A moment bootstrap for the Kondo lattice model on the honeycomb lattice at n = 5/8

Spin-½ electrons move on an infinite two-dimensional lattice with sites A and B in each cell. Each site i also has a localized spin ½, labelled i′. Each cell's bonds, with the far end's cell offset in brackets, are A–B, B–A(1,0), B–A(0,1). Each site has three bonds.

  H = −Σ_bonds t T_ij + Σ_sites J_K S_i·S_i′,

with T_ij = Σ_σ (c†_iσ c_jσ + h.c.), n_i = n_i↑ + n_i↓ and S_i the spin at i. Here t = 1 and J_K = 1. There are n = 5/8 electrons per site, or 5/4 per cell, and e is the ground-state energy per site. Which families of operators raise the lower bound on e most?

Bounds on e are rounded outwards (lower ones down, upper ones up). Gaps and percentages come from the rounded bounds.

For any operators O_a, the matrix ⟨O_a† O_b⟩ is positive semidefinite. The expectation values (moments) of a ground state averaged over the symmetries of H obey this. So the least energy of all symmetric moments that do, and that have the given density, is a lower bound, which a sum of squares certifies. Sites are named by position, so B10 is site B of cell (1,0). The equation of motion
  [c↑(A11), H] = −[c↑(B01) + c↑(B10) + c↑(B11)] + 0.5(S(A11′)·σ c(A11))↑
suggests which O to try, with σ the Pauli matrices.

Positive density matrices on single bonds, kept throughout, give e ≥ −2.0826. At that optimum the amplitudes g = ⟨c†_i↑ c_j↑⟩ around the unprimed orbital of a site have Σg² = 3 × 0.309033² ≈ 0.287, above Pauli's limit ⟨n↑⟩(1 − ⟨n↑⟩) = 0.313 × 0.687 ≈ 0.215. Operators are taken from windows: those of radius 0 to 3, counted in bonds, around the site A00 hold 1, 4, 10 and 19 sites. Taking as O every c_i and c†_i in the largest window gives −1.7272. That optimum has Σg² = 3 × 0.220² ≈ 0.145. The orbital is empty, spin up, spin down or doubly occupied with probabilities 0.3923, 0.2952, 0.2952 and 0.0173, for which Cauchy–Schwarz allows 0.2952(√0.3923 + √0.0173)² ≈ 0.170. Adding b_iσ = (2n_i,−σ − 1)c_iσ and S_i′ c_i gives −1.4215. With windows of radius 0, 1, 2 and 3 this bound is −2.0826, −1.6610, −1.4630 and −1.4215.

Upper bounds come from trial states. Uncorrelated sites, filled at random so as to minimize just the on-site terms, have energy −0.46875. A Fermi sea among frozen local spins (hardly any net spin) gives e ≤ −1.2779. Separate strips holding 5/6 of the bonds, in matrix-product states of bond dimension 50, give e ≤ −1.2258. A gap is the distance from a lower bound to −1.2779, relative to the energy −0.46875 + 1.2779 ≈ 0.8092 gained over the uncorrelated sites.

Each round now tries every remaining family and keeps the best. One-site operators fill the window of radius 3, and the others that of radius 2, which has 9 bonds. Here a pair i, j is a bond; a triple i, j, k is any three connected sites; l is two bonds from i; ñ_i = n_i − 1. Adjoints and all spin components are included, and an index may be primed. The 3-site ρ is the density matrix of the sites A00 B00 A01. A ground state also has ⟨[H, O]⟩ = 0, which is tried for number-conserving O of low degree whose equation needs no new moments. Each entry is the rise of the rounded lower bound, in percent of the distance 0.1436 from −1.4215 to the upper bound, and 0 stands for anything under 0.05.
family | new moments at first | round 1 | round 2
{n_i, n_i², S_i S_i′, S_i, c†_i c_j} | 201 | 0 | 0
{c_i c_i, c_i c_j} | 32 | 0 | 0
ñ_i c_j | 79 | 0 | 0.1
S_i c_j | 278 | 6.3 | kept
c†_i c_j c_j | 79 | 0 | 0.1
S_i S_j | 172 | 0 | 0.3
ñ_i b_j | 79 | 0 | 0.1
c†_i c_j c_k | 579 | 0 | 0.1
c†_i c_l | 62 | 0 | 0
c_i c_l | 34 | 0 | 0
ñ_i c_l | 153 | 0 | 0
S_i c_l | 589 | 0.8 | 2.9
3-site ρ | 717 | 0 | 1.3
⟨[H, O]⟩ = 0 | 0 | 0.1 | 0.1
Once S_i c_j is in, the gain from S_i c_l grows from 0.8% to 2.9%. Once S_i c_j is in, the gain from 3-site ρ grows from 0% to 1.3%.

In the ladder each row adds to those above it. The last columns are some uncertified means at one optimum. Sums and limits use their unrounded values.
added | moments | largest matrix | seconds for this solve alone | lower bound | gap | S_i·S_i′ | T_ij | Σg² | its Cauchy–Schwarz limit
bonds only | 36 | 10 | <0.1 | −2.0826 | 99% | −0.228 | 1.236 | 0.287 | 0.207
c_i | 46 | 19 | <0.1 | −1.7272 | 56% | −0.409 | 0.879 | 0.145 | 0.170
{b_i, S_i′ c_i} | 112 | 57 | 0.1 | −1.4215 | 18% | −0.220 | 0.801 | 0.120 | 0.206
S_i c_j | 390 | 93 | 0.9 | −1.4125 | 17% | −0.207 | 0.804 | 0.121 | 0.209
S_i c_l | 1257 | 153 | 11 | −1.4084 | 16% | −0.202 | 0.805 | 0.121 | 0.209

From the bound −1.4084 after round 2, leaving out {b_i, S_i′ c_i} costs 0.2073; c_i costs 0.0752; S_i c_j costs 0.0120; S_i c_l costs 0.0041.

The gap 0.1305 of the best bound splits among the terms of H by the difference of their uncertified means:
term | coefficient per site | mean in the bound | in the best trial state | part of the gap
S_i·S_i′ | 1 | −0.20158 | −0.03742 | 0.1642
T_ij | −1.5 | 0.80451 | 0.82699 | −0.0337

Result: −1.4084 ≤ e ≤ −1.2779, a gap of 16%.